Casimir inequalities for the spin-2 Heisenberg trimerized chain

Each cell n ∈ ℤ has spins aₙ, bₙ and cₙ of length 2 (ħ = 1), and

H = Σₙ [aₙ·bₙ + bₙ·cₙ − cₙ·aₙ₊₁].

Bound the ground-state energy per cell, e, in exact rationals by adding angular momenta.

Bounds and percentage ranges are rounded outwards (lower ends down, upper ends up), but a fraction's decimal after ≈ is rounded to the nearest. The gap and percentages come from the printed bounds.

Averaged over n, let x = ⟨aₙ·bₙ + bₙ·cₙ⟩/2 and y = ⟨cₙ·aₙ₊₁⟩, so that e = 2x − y. A block here is two groups of spins, with one coupling inside each and one between them. The pairs in a group of total length A add up to [A(A + 1) − Σs(s + 1)]/2, and groups of lengths A ≥ B have a scalar product in [−B(A + 1), AB]. A block's lowest level, averaged over its images under the lattice's symmetries, is a linear inequality on the means, and a linear program combines these.

Single bonds give x ≥ −6 and y ≤ 4, so e ≥ −12 − 4 = −16.

Blocks of three spins:
- b₁·(a₁ + c₁) ≥ −2×(4 + 1), so x ≥ −5 (the last optimum had −6).
Then e = 2x − y ≥ −10 − 4 = −14. An optimal point is x = −5, y = 4. Such blocks of four, five or six gain nothing in x and y alone.

All two-group blocks of up to six among seven consecutive spins (ordered a₁, b₁, c₁, a₂, …), with 12 unknowns, stay at −14.

From above, take products of blocks in which two groups at full length are coupled to their least total spin. The projection theorem gives the moments, and a bond between blocks has their product. Periods of 1, 2 and 3 cells were searched.
- Single spins, repeated every cell: point a₁, c₁ up and b₁ down. Then x = −4 and y = 4, so e ≤ −12.
- Pairs: nothing lower was found.
- Up to five spins, repeated every cell: couple a₁ + c₁ (spin 4) with b₁ to total spin 2, pointing up, so that, for example, ⟨a₁·b₁⟩ = −5, ⟨aᶻ₁⟩ = 5/3 and ⟨bᶻ₁⟩ = −4/3. Then x = −5 and y = 25/9, so e ≤ −115/9 ≈ −12.7778.

Numerically, weighted clusters of 6 spins certify e ≥ −13.600 (0.2 s for the best cluster tried), and a matrix-product state of bond dimension 32 certifies e ≤ −13.439 (0.8 s). The gap between the rational bounds −14 and −115/9 is 1.22, about 9.1% of |e| ≈ 13.439. By the numerical bounds, the rational lower bound's own error is 32 to 46% of that gap.

The matrix-product state has x = −4.853 and y = 3.734 (uncertified). Its excess over −14, which includes its own error, is the sum of each inequality's slack times its multiplier:

inequality | slack | multiplier | product
x ≥ −5 | 0.147 | 2 | 0.294
y ≤ 4 | 0.266 | 1 | 0.266

These products, from the rounded means, add up to 0.560.